Spin conditions in density-matrix bounds: H₂BNHNHBH₂ with B1–N1 at 2 Å, (6e, 6o)

The model geometry is planar C2h, with these bond lengths in Å: B1–N1, B2–N2 1.37; N1–N2 1.40; B1–H1, B2–H5 1.17; B1–H2, B2–H6 1.17; N1–H3, N2–H4 1.01. Angles: N2–N1–B1 126°, H3–N1–B1 124°, H1–B1–N1 118°, H2–B1–N1 119°. Dihedrals: B2–N2–N1–B1 180°, N2–N1–B1–H1 180°. From there B1–N1 is set to 2 Å, the pieces moving rigidly. H is the Coulomb Hamiltonian of 6 electrons in the 6 natural orbitals of a CASSCF/6-31G solution, averaged equally over ³A′ and ¹A′, with 12 inner orbitals (11 a′, 1 a″) kept full. This finite model is defined by its integrals in double precision, and its lower bounds say nothing about the continuum.

Orbitals (Cs labels; main atomic weights):
1 (a′): σ(N1–N2); N2 2p 40%, N1 2p 33%
2 (a′): σ(B1–N1); N1 2p 58%, B1 2p 17%
3 (a″): π(B1–N1); N1 2p 67%, B1 2p 23%
4 (a″): π*(B1–N1); B1 2p 75%, N1 2p 22%
5 (a′): σ*(B1–N1); B1 2p 52%, B1 2s 17%
6 (a′): σ*(N1–N2); N1 2p 40%, N2 2p 35%

The determinant Φ with occupations |221100⟩ and unpaired spins up lies at −161.5271 hartree. E is H's lowest triplet eigenvalue, in millihartree (mEh) from there, and −E will be called the correlation energy. How much does each way of imposing the spin tighten the lower bound, and can the bounds order the triplet and the singlet of this H?

Energy bounds are rounded outwards (lower ones down, upper ones up). The gaps and percentages that follow come from the printed numbers.

⟨H⟩ is linear in the one- and two-electron density matrices (the moments), so its minimum under conditions that every state obeys is a lower bound, here certified in interval arithmetic. The minimizing moments are called the optimum. With annihilators a, occupations n = a†a and their total N, ⟨B†B⟩ ≥ 0 for any linear combination B of monomials aa (D), a†a† (Q) or a†a (G). For aaa (T1) or a†aa (T2), the three-electron terms cancel in ⟨B†B + BB†⟩ ≥ 0. T2′ is ⟨B†B + CC†⟩ ≥ 0, where C is of type a†aa and B adds single annihilators to it.

Full CI (93 ³A′ functions) gives a state Ψ with the leading weights |221100⟩ 0.965, |201120⟩ 0.0072, |021102⟩ 0.0071, |211110⟩ 0.0049, |212010⟩ 0.0040, |111102⟩ 0.0026 and occupations 1.974, 1.967, 1.004, 0.996, 0.031, 0.028. Ψ proves E ≤ −52.019 and is numerically exact, so a lower bound's gap to that is its own slack. The lowest singlet (¹A′, led by |222000⟩ 0.903, |220200⟩ 0.042) is at most −129.449, the lowest quintet (⁵A′, led by |211110⟩ 0.957, |121110⟩ 0.018) is at most 395.6 and the lowest septet (⁷A′, led by |111111⟩ 1.00) is at most 1064.3.

With only ⟨X(N − 6)⟩ = 0, for X = 1 or a†a, every spin is admitted, so the singlet caps the bound at −129.449. ⟨X(S_z − 1)⟩ = 0 admits every S ≥ 1. ⟨S²⟩ = 2 on spin-averaged moments admits mixtures, such as 2/3 singlet and 1/3 quintet (2/3×0 + 1/3×6 = 2). Those trial states give 2/3×(−129.449) + 1/3×395.6 ≈ 45.6, which is above E, so this mixture does no harm. One can also fix ⟨S²⟩ together with any S_z of the triplet. In the top component, S_z = 1, which is Ψ's and has 4 ↑ and 2 ↓ electrons, ⟨S₋S₊⟩ = 2 − 1×2 = 0, so ⟨XS₊⟩ = 0 as well.

Lower bounds on E, with gaps over the correlation energy:
imposed | moments | DQG | DQG+T1 | DQG+T1+T2′ | seconds | ⟨S²⟩ at DQG
no spin | 204 | −137.4 (164%) | −132.2 (154%) | −130.1 (150%) | 0.2/0.3/1.2 | 0.01
S², averaged | 204 | −64.88 (25%) | −54.93 (5.6%) | −52.614 (1.1%) | 0.2/0.3/1.3 | 2.00
S_z = 1 alone | 500 | −54.33 (4.4%) | −52.255 (0.45%) | −52.051 (0.062%) | 0.5/1/5.0 | 2.00
S², S_z = 0 | 500 | −64.17 (23%) | −54.76 (5.3%) | −52.468 (0.86%) | 0.5/0.9/5.1 | 2.00
S², S_z = 1, S₊ | 500 | −54.29 (4.4%) | −52.252 (0.45%) | −52.051 (0.062%) | 0.5/0.9/5.0 | 2.00

The top component closes 82% of the averaged DQG gap. In a true triplet, the projection theorem gives that component's n↑, n↓ = n/2 ± 1/2 ⟨s·S⟩ for an orbital with occupation n and spin s. At the DQG optima (uncertified):
orbital | n↑, n↓ in Ψ | top component | averaged n | averaged ⟨s·S⟩ | implied n↑, n↓
1 | 0.988, 0.986 | 0.987, 0.985 | 1.965 | 0.011 | 0.988, 0.977
2 | 0.985, 0.982 | 0.984, 0.980 | 1.951 | 0.014 | 0.983, 0.969
3 | 0.998, 0.006 | 0.998, 0.007 | 1.046 | 0.972 | 1.009, 0.037
4 | 0.995, 0.001 | 0.993, 0.001 | 0.954 | 0.975 | 0.965, −0.011
5 | 0.019, 0.012 | 0.022, 0.012 | 0.046 | 0.011 | 0.029, 0.018
6 | 0.015, 0.013 | 0.016, 0.014 | 0.038 | 0.015 | 0.027, 0.012
No triplet has n₃↑ = 1.009 or n₄↓ = −0.011.

Even in the top component, the DQG optimum violates T1, for example on orbitals 1 [σ(N1–N2)], 2 [σ(B1–N1)], 5 [σ*(B1–N1)] and 6 [σ*(N1–N2)]. Take B₁ = a₅↑a₂↓a₂↑ and B₂ = a₆↓a₂↑a₁↑ (braces are anticommutators).
rounded mean of | Ψ | DQG
{B₁†, B₁} = n₂↑n₂↓n₅↑ + (1−n₂↑)(1−n₂↓)(1−n₅↑) = 1 − n₂↑ − n₂↓ − n₅↑ + n₂↑n₂↓ + n₂↑n₅↑ + n₂↓n₅↑ | 0.0030 | 0.0030
{B₂†, B₂} = n₁↑n₂↑n₆↓ + (1−n₁↑)(1−n₂↑)(1−n₆↓) | 0.0011 | −0.0002
{B₁†, B₂} = −[n₂↑ + (1−n₂↑)]a†₂↓a†₅↑a₆↓a₁↑ = −a†₂↓a†₅↑a₆↓a₁↑ | −0.0010 | −0.0019
The last column's −0.0002 for B₂ is already impossible, and the cross term makes it worse. For B = B₁ + 2B₂, ⟨B†B + BB†⟩ = 0.0030 − 4×0.0002 − 4×0.0019 = −0.0054, against 0.0034 in Ψ. Alone, this 2×2 block gives E ≥ −54.26, closing 1.3% of the gap.

There too, the DQG optimum violates T2, for example on orbitals 2 [σ(B1–N1)], 3 [π(B1–N1)] and 4 [π*(B1–N1)]. Take B₁ = a†₂↑a₄↓a₄↑ and B₂ = a†₂↑a₃↓a₃↑.
rounded mean of | Ψ | DQG
{B₁†, B₁} = (1−n₂↑)n₄↑n₄↓ + n₂↑(1−n₄↑)(1−n₄↓) = n₂↑ − n₂↑n₄↑ − n₂↑n₄↓ + n₄↑n₄↓ | 0.00478 | 0.00610
{B₂†, B₂} = (1−n₂↑)n₃↑n₃↓ + n₂↑(1−n₃↑)(1−n₃↓) | 0.00092 | 0.00072
{B₁†, B₂} = [(1−n₂↑) + n₂↑]a†₄↑a†₄↓a₃↓a₃↑ = a†₄↑a†₄↓a₃↓a₃↑ | −0.00205 | −0.00257
In the last column the cross term's size exceeds the Cauchy–Schwarz limit √(0.00610×0.00072) = 0.00210. For B = B₁ + 2B₂, ⟨B†B + BB†⟩ = 0.00610 + 4×0.00072 − 4×0.00257 = −0.00130, against 0.00026 in Ψ. Alone, this 2×2 block gains next to nothing.

With averaged moments, the DQG optimum violates T1, for example on orbitals 1 [σ(N1–N2)], 2 [σ(B1–N1)], 4 [π*(B1–N1)] and 6 [σ*(N1–N2)]. Take B₁ = a₆↑a₄↓a₂↑ and B₂ = a₆↑a₄↓a₁↑.
rounded mean of | averaged Ψ | DQG
{B₁†, B₁} = n₂↑n₄↓n₆↑ + (1−n₂↑)(1−n₄↓)(1−n₆↑) = 1 − n₂↑ − n₄↓ − n₆↑ + n₂↑n₄↓ + n₂↑n₆↑ + n₄↓n₆↑ | 0.013 | 0.013
{B₂†, B₂} = n₁↑n₄↓n₆↑ + (1−n₁↑)(1−n₄↓)(1−n₆↑) | 0.003 | 0.000
{B₁†, B₂} = [n₄↓n₆↑ − (1−n₄↓)(1−n₆↑)]a†₂↑a₁↑ = −(1 − n₄↓ − n₆↑)a†₂↑a₁↑ | 0.005 | 0.008
In the last column B₂ has a mean square of about zero, which by Cauchy–Schwarz leaves no room for such a cross term. For B = B₁ − 2B₂, ⟨B†B + BB†⟩ = 0.013 + 4×0.000 − 4×0.008 = −0.019, against 0.005 in the averaged Ψ.

The singlet is bounded with averaged moments and ⟨S²⟩ = 0. With the top component's bounds and the two trial energies, that encloses its height above the triplet.
conditions | singlet ≥ | at least | at most
DQG | −136.69 | −136.69 − (−52.019) = −84.671 | −129.449 − (−54.29) = −75.159
DQG+T1 | −132.01 | −132.01 − (−52.019) = −79.991 | −129.449 − (−52.252) = −77.197
DQG+T1+T2′ | −130.050 | −130.050 − (−52.019) = −78.031 | −129.449 − (−52.051) = −77.398
DQG proves that the singlet is the lower of the two in these orbitals, and the last rung pins the splitting to a width of 0.633, or 0.82% of the trial energies' difference.